Consistent marginals for the J₁–J₂ XX chain

Each site n ∈ ℤ has a spin ½, with Pauli matrices Xₙ, Yₙ, Zₙ, and

H = Σₙ [XₙXₙ₊₁ + YₙYₙ₊₁ + XₙXₙ₊₂ + YₙYₙ₊₂].

Bound the ground-state energy per site, e, by requiring a cluster's density matrix to look translation invariant.

Gaps and percentages come from the printed, rounded numbers, unless stated otherwise.

On sites 1…6, sharing each term equally among its copies gives

K = (1/5) (X₁X₂ + X₂X₃ + X₃X₄ + X₄X₅ + X₅X₆ + Y₁Y₂ + Y₂Y₃ + Y₃Y₄ + Y₄Y₅ + Y₅Y₆) + (1/4) (X₁X₃ + X₂X₄ + X₃X₅ + X₄X₆ + Y₁Y₃ + Y₂Y₄ + Y₃Y₅ + Y₄Y₆),

whose translates add up to H. The sectors of K begin at −1.502 for even parity of the number of steps down from all spins up and −1.731 for odd. So e ≥ −1.731 (bounds are verified and rounded outwards). Averaged over translations, the true state has the same reduced density matrix (marginal) on sites 1…5 and on 2…6, and minimizing ⟨K⟩ under that condition raises the bound to −1.488. To see what matters, each row below requires one more operator to have the same mean on all its copies in the cluster. Each was picked for its gain and simplicity, from up to 13 tried at that step. Any last rows that gained almost nothing are left out.

operator | copies' means in the previous optimal density matrix | e ≥ | part of the full gain so far | lost if only this row is dropped (from unrounded values)
XₙXₙ₊₁ | −0.67, 0.32, −0.42, 0.32, −0.67 | −1.596 | 56% | 37%
YₙYₙ₊₁ | −0.64, 0.41, −0.43, 0.41, −0.64 | −1.506 | 93% | 37%
ZₙZₙ₊₁ | −0.27, −0.09, −0.08, −0.09, −0.27 | −1.495 | 97% | 4%

The multipliers of these conditions add terms that cancel between translates. Rounded, they give the certificate

K′ = 0.11 X₁X₂ + 0.25 X₂X₃ + 0.28 X₃X₄ + 0.25 X₄X₅ + 0.11 X₅X₆ + 0.11 Y₁Y₂ + 0.25 Y₂Y₃ + 0.28 Y₃Y₄ + 0.25 Y₄Y₅ + 0.11 Y₅Y₆ + 0.25 X₁X₃ + 0.25 X₂X₄ + 0.25 X₃X₅ + 0.25 X₄X₆ + 0.25 Y₁Y₃ + 0.25 Y₂Y₄ + 0.25 Y₃Y₅ + 0.25 Y₄Y₆ − 0.03 Z₁Z₂ + 0.06 Z₃Z₄ − 0.03 Z₅Z₆.

The sectors of K′ begin at −1.494 for even parity and −1.498 for odd. So e ≥ −1.498. The last row's −1.495 uses the multipliers before rounding, and the full −1.488 uses all the conditions, in separate certificates.

Matrix-product states of bond dimension χ give e ≤ −1.210 (χ = 2), −1.320 (χ = 4), −1.354 (χ = 8), −1.359 (χ = 16) and −1.361 (χ = 32). The best product state found has −1.125, so the correlation energy is about 0.236. The table's three lower bounds impose no condition, equal means for the terms of H, and equal marginals. The gap from the third to −1.361 is given relative to the correlation energy.

cluster | states | no condition | terms of H | marginals | gap | time
1, 2, 3 | 8 | −2 | −2 | −2 | 271% | 0.3 s
1…4 | 16 | −2.135 | −2 | −2 | 271% | 0.02 s
1…5 | 32 | −1.698 | −1.508 | −1.501 | 59% | 0.02 s
1…6 | 64 | −1.731 | −1.504 | −1.488 | 54% | 0.04 s
1…7 | 128 | −1.536 | −1.461 | −1.446 | 36% | 0.3 s

Hence −1.446 ≤ e ≤ −1.361. The lower bound comes from the marginals on sites 1…7, by a separate certificate that is not printed. On sites 1…7, operators outside H close 15% of the gap left at −1.461.

uncertified mean | optimum on 6 spins | on 7 | trial state
XₙXₙ₊₁ | −0.095 | −0.043 | −0.128
YₙYₙ₊₁ | −0.095 | −0.043 | −0.128
XₙXₙ₊₂ | −0.649 | −0.679 | −0.553
YₙYₙ₊₂ | −0.649 | −0.679 | −0.553
ZₙZₙ₊₁ | −0.094 | −0.040 | −0.122

The optimum has entropy 1.90 bits on sites 1…6 but 2.24 on 1…5, a drop that no translation-invariant state can have. On 1…7 the drop is 1.0 bits.

With coefficient g on O = YₙYₙ₊₁ + YₙYₙ₊₂, equal marginals within sites 1…6 and freshly optimized trial states with χ ≤ 16 give:

g | e ≥ | e ≤ | product state | gap | ⟨O⟩ at the optimum | in the trial state
0.25 | −1.046 | −1.023 | −1.000 | 100% | −0.340 | −0.182
0.5 | −1.159 | −1.089 | −1.000 | 79% | −0.544 | −0.347
1 | −1.488 | −1.359 | −1.125 | 55% | −0.744 | −0.679
1.5 | −1.886 | −1.736 | −1.500 | 64% | −0.836 | −0.829
2 | −2.317 | −2.179 | −2.000 | 77% | −0.886 | −0.917